The anatomy of a DQG certificate for dimethylzinc (CH₃ZnCH₃) with Zn–C1 at 2.4 Å, (8e, 10o)

The model geometry is D3d, with these bond lengths in Å: each Zn–C 2.04; C1–H1, C1–H2, C1–H3, C2–H4, C2–H5, C2–H6 1.09. Angles: C1–Zn–C2 180°, H1–C1–Zn 112°. Dihedrals: H1–C1–C2–H4 −60°, H2–C1–C2–H4 180°. From there Zn–C1 is set to 2.4 Å, the pieces moving rigidly. H is the Coulomb Hamiltonian of 8 electrons in the 10 natural orbitals of a ¹A′ CASSCF/def2-SVP solution, with 20 inner orbitals (15 a′, 5 a″) kept full. This finite model is defined by its integrals in double precision, and its lower bounds say nothing about the continuum.

Orbitals (Cs labels; main atomic weights; outer means beyond the valence shells):
1 (a′): σ(C–H); H5/H6 1s 36%, C2 2s 31%, C2 2p 20%
2 (a″): σ(C2–H5, C2–H6); C2 2p 56%, H5/H6 1s 44%
3 (a′): σ(C2–H4); C2 2p 55%, H4 1s 34%
4 (a′): σ(Zn–C1); C1 2p 56%, Zn 4s 17%
5 (a′): σ*(Zn–C1); Zn 4s 38%, C1 2p 23%, Zn 4p 18%
6 (a′): σ*(C–H); C2 2p 38%, H5/H6 1s 33%
7 (a″): σ*(C2–H5, C2–H6); H5/H6 1s 52%, C2 2p 40%
8 (a′): σ*(C–H); H4 1s 32%, C2 2s 32%, H5/H6 1s 19%
9 (a′), 10 (a″): outer

The determinant Φ with occupations |2222000000⟩ lies at −1856.6851 hartree. E is H's lowest singlet eigenvalue, in millihartree (mEh) from there, and −E will be called the correlation energy. Which spin and symmetry blocks of the D, Q and G conditions carry the lower bound, and which squares hold its slack?

Energy bounds are rounded outwards (lower ones down, upper ones up). The gaps and percentages that follow come from the printed numbers, except the channels' shares in Φ and Ψ, which are rounded to add up to 100%.

⟨H⟩ is linear in the one- and two-electron density matrices (the moments), so its minimum under conditions that every state obeys is a lower bound, here certified in interval arithmetic. The minimizing moments are called the optimum. With annihilators a, occupations n = a†a and their total N, ⟨B†B⟩ ≥ 0 for any linear combination B of monomials aa (D), a†a† (Q) or a†a (G). The moments are spin-invariant, and obey the sum rules ⟨X(N − 8)⟩ = ⟨XS_z⟩ = 0 for X = 1 or a†a. So the 8 electrons form 10 singlet and 18 triplet pairs, and the 12 holes 21 and 45. The singlet operators are P(p,q) = (a_p↑a_q↓ + a_q↑a_p↓)/√2, P(p,p) = a_p↑a_p↓ and C(p,q) = (a†_p↑a_q↑ + a†_p↓a_q↓)/√2, and the triplets are represented by R(p,q) = a_p↑a_q↑ and M(p,q) = a†_p↑a_q↓. Each condition thus splits into a singlet and a triplet channel, which are matrices with a row for each operator.

Full CI (7,028 ¹A′ functions) gives a state Ψ with the leading weights |2222000000⟩ 0.940, |2220200000⟩ 0.025, |2022002000⟩ 0.0038, |1122001100⟩ 0.0037, |2112011000⟩ 0.0026, |1212010100⟩ 0.0025 and occupations 1.982, 1.975, 1.973, 1.948, 0.052, 0.020, 0.019, 0.019, 0.006, 0.005. Ψ proves E ≤ −93.18 and is numerically exact, so a lower bound's gap to that is its own slack. DQG gives E ≥ −103.77 in 6.2 s, a gap of 10.59 mEh, or 11% of the correlation energy.

The multipliers found write H − L = Σ w B†B, with L the bound and w ≥ 0 in mEh, up to the sum rules and the spin average. So in Φ the squares add up to −L = 103.77 mEh. These are the largest, with the leading terms of each normalized B (all such details are uncertified).
block | terms of B that annihilate Φ | its other terms | w | ⟨B†B⟩ in Φ | product
G singlet A′ | 0.41 C(1,8) + 0.38 C(2,7) − 0.36 C(5,5) + … | −0.36 C(4,4) + 0.15 C(1,1) + 0.11 C(3,3) + 0.11 C(2,2) + 0.07 C(7,2) + … | 1422 | 0.018 | 25.6
G singlet A′ | 0.39 C(2,7) + 0.38 C(5,5) + 0.38 C(4,5) + … | 0.38 C(4,4) − 0.16 C(1,1) − 0.14 C(2,2) − 0.08 C(3,3) + 0.06 C(7,2) + … | 846 | 0.013 | 11.0
G singlet A′ | 0.85 C(4,5) − 0.22 C(5,5) − 0.18 C(2,7) + … | −0.21 C(4,4) + 0.15 C(1,1) + 0.14 C(5,4) + 0.04 C(2,2) + … | 347 | 0.021 | 7.29
G singlet A′ | 0.52 C(3,9) − 0.49 C(2,10) − 0.30 C(3,6) + … | −0.16 C(3,3) + 0.10 C(4,4) + 0.06 C(2,2) − 0.05 C(10,2) + 0.04 C(9,3) + … | 937 | 0.0078 | 7.31
That is 49% of the sum.

In Ψ they add up to the gap, and the bound would be exact if every B annihilated Ψ. These are the largest there.
block | terms of B that annihilate Φ | its other terms | w | ⟨B†B⟩ in Ψ | product
G singlet A′ | 0.52 C(3,9) − 0.49 C(2,10) − 0.30 C(3,6) + … | −0.16 C(3,3) + 0.10 C(4,4) + 0.06 C(2,2) − 0.05 C(10,2) + 0.04 C(9,3) + … | 937 | 0.00065 | 0.609
G singlet A″ | 0.57 C(3,10) + 0.41 C(2,9) + 0.35 C(1,2) + … | 0.04 C(10,3) − 0.03 C(6,2) + 0.03 C(9,2) + 0.03 C(7,3) − 0.01 C(8,2) + … | 808 | 0.00072 | 0.582
D singlet A′ | 0.69 P(10,10) + 0.50 P(9,9) + 0.25 P(7,10) + … | 0.07 P(3,3) + 0.06 P(1,1) + 0.06 P(2,2) + … | 597 | 0.00077 | 0.460
G singlet A′ | 0.55 C(1,3) − 0.45 C(8,6) + 0.30 C(7,10) + … | 0.10 C(3,3) − 0.04 C(2,2) − 0.03 C(1,1) − 0.03 C(4,4) + 0.03 C(8,3) + … | 311 | 0.0013 | 0.404
That is 19% of the sum.

Each channel's share of those two sums, over all its squares before rounding, and the bound without it:
channel | rows | in Φ | in Ψ | E ≥ without it | factor on the gap
D singlet | 55 | 14% | 17% | −111.36 | ×1.72
D triplet | 45 | 1% | 14% | −108.04 | ×1.40
Q singlet | 55 | 12% | 6% | −106.65 | ×1.27
Q triplet | 45 | < 1% | < 1% | −103.77 | ×1.00
G singlet | 100 | 60% | 49% | −384 | ×27.5
G triplet | 100 | 13% | 14% | −112.58 | ×1.83

Without the G singlet, the optimum violates G, for example on orbitals 1 [σ(C–H)] and 2 [σ(C2–H5, C2–H6)]. Take B₁ = a†₁↑a₂↑ and B₂ = a†₁↓a₂↓.
rounded mean of | Ψ | optimum
B₁†B₁ = (1−n₁↑)n₂↑ = n₂↑ − n₁↑n₂↑ | 0.008 | 0.009
B₂†B₂ = (1−n₁↓)n₂↓ = n₂↓ − n₁↓n₂↓ | 0.008 | 0.009
B₁†B₂ = a†₂↑a₁↑a†₁↓a₂↓ = −a†₁↓a†₂↑a₂↓a₁↑ | 0.002 | −0.022
In the last column the cross term's size exceeds the Cauchy–Schwarz limit √(0.009×0.009) = 0.009. For B = B₁ + B₂, ⟨B†B⟩ = 0.009 + 0.009 − 2×0.022 = −0.026, against 0.020 in Ψ.

Without the G triplet, the optimum violates G, for example on orbitals 2 [σ(C2–H5, C2–H6)], 4 [σ(Zn–C1)], 5 [σ*(Zn–C1)] and 7 [σ*(C2–H5, C2–H6)]. Take B₁ = a†₅↑a₄↓, B₂ = a†₄↑a₅↓ and B₃ = a†₂↑a₇↓.
rounded mean of | Ψ | optimum
B₁†B₁ = n₄↓(1−n₅↑) = n₄↓ − n₄↓n₅↑ | 0.974 | 0.973
B₂†B₂ = (1−n₄↑)n₅↓ = n₅↓ − n₄↑n₅↓ | 0.026 | 0.026
B₃†B₃ = (1−n₂↑)n₇↓ = n₇↓ − n₂↑n₇↓ | 0.005 | 0.009
B₁†B₂ = a†₄↓a₅↑a†₄↑a₅↓ = −a†₄↑a†₄↓a₅↓a₅↑ | 0.159 | 0.160
B₁†B₃ = a†₄↓a₅↑a†₂↑a₇↓ = −a†₂↑a†₄↓a₇↓a₅↑ | −0.001 | −0.066
B₂†B₃ = a†₅↓a₄↑a†₂↑a₇↓ = −a†₂↑a†₅↓a₇↓a₄↑ | 0.000 | −0.003
For B = B₁ − 4B₂ + 3B₃, the last column gives ⟨B†B⟩ = 0.973 + 16×0.026 + 9×0.009 − 8×0.160 − 6×0.066 + 24×0.003 = −0.134, against 0.157 in Ψ.

Without the D singlet, the optimum violates D, for example on orbitals 2 [σ(C2–H5, C2–H6)] and 7 [σ*(C2–H5, C2–H6)]. Take B₁ = a₂↓a₂↑ and B₂ = a₇↓a₇↑.
rounded mean of | Ψ | optimum
B₁†B₁ = n₂↑n₂↓ | 0.982 | 0.982
B₂†B₂ = n₇↑n₇↓ | 0.005 | 0.002
B₁†B₂ = a†₂↑a†₂↓a₇↓a₇↑ | −0.063 | −0.074
In the last column the cross term's size exceeds the Cauchy–Schwarz limit √(0.982×0.002) = 0.044. For B = B₁ + 9B₂, ⟨B†B⟩ = 0.982 + 81×0.002 − 18×0.074 = −0.188, against 0.253 in Ψ.

Without the D triplet, the optimum violates D, for example on orbitals 2 [σ(C2–H5, C2–H6)], 3 [σ(C2–H4)] and 9, 10 [outer]. Take B₁ = a₁₀↑a₂↑ and B₂ = a₉↑a₃↑.
rounded mean of | Ψ | optimum
B₁†B₁ = n₂↑n₁₀↑ | 0.0009 | −0.0001
B₂†B₂ = n₃↑n₉↑ | 0.0006 | −0.0001
B₁†B₂ = a†₂↑a†₁₀↑a₉↑a₃↑ | −0.0004 | −0.0012
The last column's −0.0001 for B₁ is already impossible, and the cross term makes it worse. For B = B₁ + B₂, ⟨B†B⟩ = −0.0001 − 0.0001 − 2×0.0012 = −0.0026, against 0.0007 in Ψ.

Without the Q singlet, the optimum violates Q, for example on orbitals 3 [σ(C2–H4)], 4 [σ(Zn–C1)] and 5 [σ*(Zn–C1)]. Take B₁ = a†₃↑a†₃↓ and B₂ = a†₄↑a†₅↓.
rounded mean of | Ψ | optimum
B₁†B₁ = (1−n₃↑)(1−n₃↓) = 1 − n₃↑ − n₃↓ + n₃↑n₃↓ | 0.0081 | 0.0064
B₂†B₂ = (1−n₄↑)(1−n₅↓) = 1 − n₄↑ − n₅↓ + n₄↑n₅↓ | 0.0002 | 0.0015
B₁†B₂ = a₃↓a₃↑a†₄↑a†₅↓ = a†₄↑a†₅↓a₃↓a₃↑ | 0.0000 | 0.0065
In the last column the cross term's size exceeds the Cauchy–Schwarz limit √(0.0064×0.0015) = 0.0031. For B = B₁ − B₂, ⟨B†B⟩ = 0.0064 + 0.0015 − 2×0.0065 = −0.0051, against 0.0083 in Ψ.

Dropping a single symmetry block of G gives these lower bounds, and factors on the gap.
symmetry | rows | singlet | triplet
A′ | 58 | −353 (×24.5) | −111.64 (×1.74)
A″ | 42 | −120.3 (×2.56) | −104.47 (×1.07)